Diffusion coefficient of an exclusion process with neighbour-dependent hopping

Each site of an infinite chain is empty (0) or holds a particle (1). Strings of adjacent sites change at these rates:
0100 ⇌ 0010: 1 both ways
0101 ⇌ 0011: 2 both ways
1100 ⇌ 1010: 2 both ways
In equilibrium the sites are independent, and 0, 1 have probabilities 2/3, 1/3. Particles are conserved, so there is no gap: if nothing else is conserved, hydrodynamics predicts that a wave of small wave number k relaxes at the rate Dk². Bound the Green–Kubo coefficient D.

Bounds are rounded outwards (lower ones down, upper ones up). Percentages come from the printed bounds, and the one after “at least” is rounded down.

The density is 1/3, and the particle number's variance per site is χ = 2/9. By the Varadhan–Spohn formula, Dχ is the infimum of ΣPc(d + δG)². The sum is over the forward moves, of probability P, rate c and particle displacement d, and δG is the change in any weighted count G of local patterns. G = 0 gives Dχ ≤ (8/81) + (4/81)(2) + (4/81)(2) = 8/27, so D ≤ 4/3.

Upper bounds. Let N count a pattern, with * for any site. Scaling one count optimally removes b²/A, where b = ΣPc·d·δG and A = ΣPc·δG². For G = N(1*11) − N(11*1), the flux Pc splits by (d, δG) as (1, −1): 640/6561, (1, 0): 368/2187, (1, 1): 64/2187, (1, 2): 8/6561. The distinct gains from a pattern of up to 4 sites that contains no 0, alone or less its mirror image:
G | b | A | D ≤
N(1*11) | −8/243 | 152/2187 | 1.264
N(1*11) − N(11*1) | −16/243 | 32/243 | 1.186

Lower bounds. Take other reversible rates a, of either sign, on the same moves, such that forward minus backward rates in a window equal h(window less its last site) − h(window less its first). Then ΣPa·δG = 0 for every G, and Cauchy–Schwarz gives Dχ ≥ (ΣPad)²/Σ(Pa²/c).
With each rule padded to 4 sites, take a = 2 for 0100→0010, 1 for 0101→0011, 1 for 1100→1010. Then h = 2[*1*] − [*11] + [1*1] − [11*], where brackets test a pattern. So Dχ ≥ (8/27)²/(4/9), and D ≥ 8/9.
With each rule padded to 6 sites, take a = 4 for 001000→000100, 6 for 001001→000101, 6 for 101000→100100, 8 for 101001→100101, 3 for 001010→000110, 3 for 001011→000111, 5 for 101010→100110, 5 for 101011→100111, 3 for 011000→010100, 5 for 011001→010101, 3 for 111000→110100, 5 for 111001→110101. Then h = 4[**1**] + 2[**1*1] − [**11*] − 2[**111] − 2[*1**1] + 3[*1*1*] + 2[*1*11] − [*11**] − 2[*111*] − 2[1**1*] + 2[1*1**] + 2[11*1*] − 2[111**]. So Dχ ≥ (8/9)²/(2692/729), and D ≥ 648/673.

Optimizing over all patterns, or all such rates, within a window:
sites | independent choices of a | D ≥ | D ≤ | seconds
2 | – | – | 1.334 | <0.01
3 | – | – | 1.334 | <0.01
4 | 1 | 0.8888 | 1.186 | <0.01
5 | – | – | 1.183 | 0.01
6 | 2 | 0.9629 | 1.176 | 0.04
7 | – | – | 1.175 | 0.3
8 | 5 | 1.152 | 1.174 | 0.6
10 | 14 | 1.162 | – | 1

So 1.162 ≤ D ≤ 1.174, a width of 1.0% of the upper bound. The uncorrelated estimate G = 0 is too high by at least 13%. With the same rates at other densities (a on 8 sites, G on 7):
density | bound from G = 0 | D ≥ | D ≤
1/19 | 1.097 | 1.087 | 1.088
1/7 | 1.225 | 1.167 | 1.173
3/5 | 1.120 | 0.9243 | 0.9451
9/11 | 0.6281 | 0.5582 | 0.5622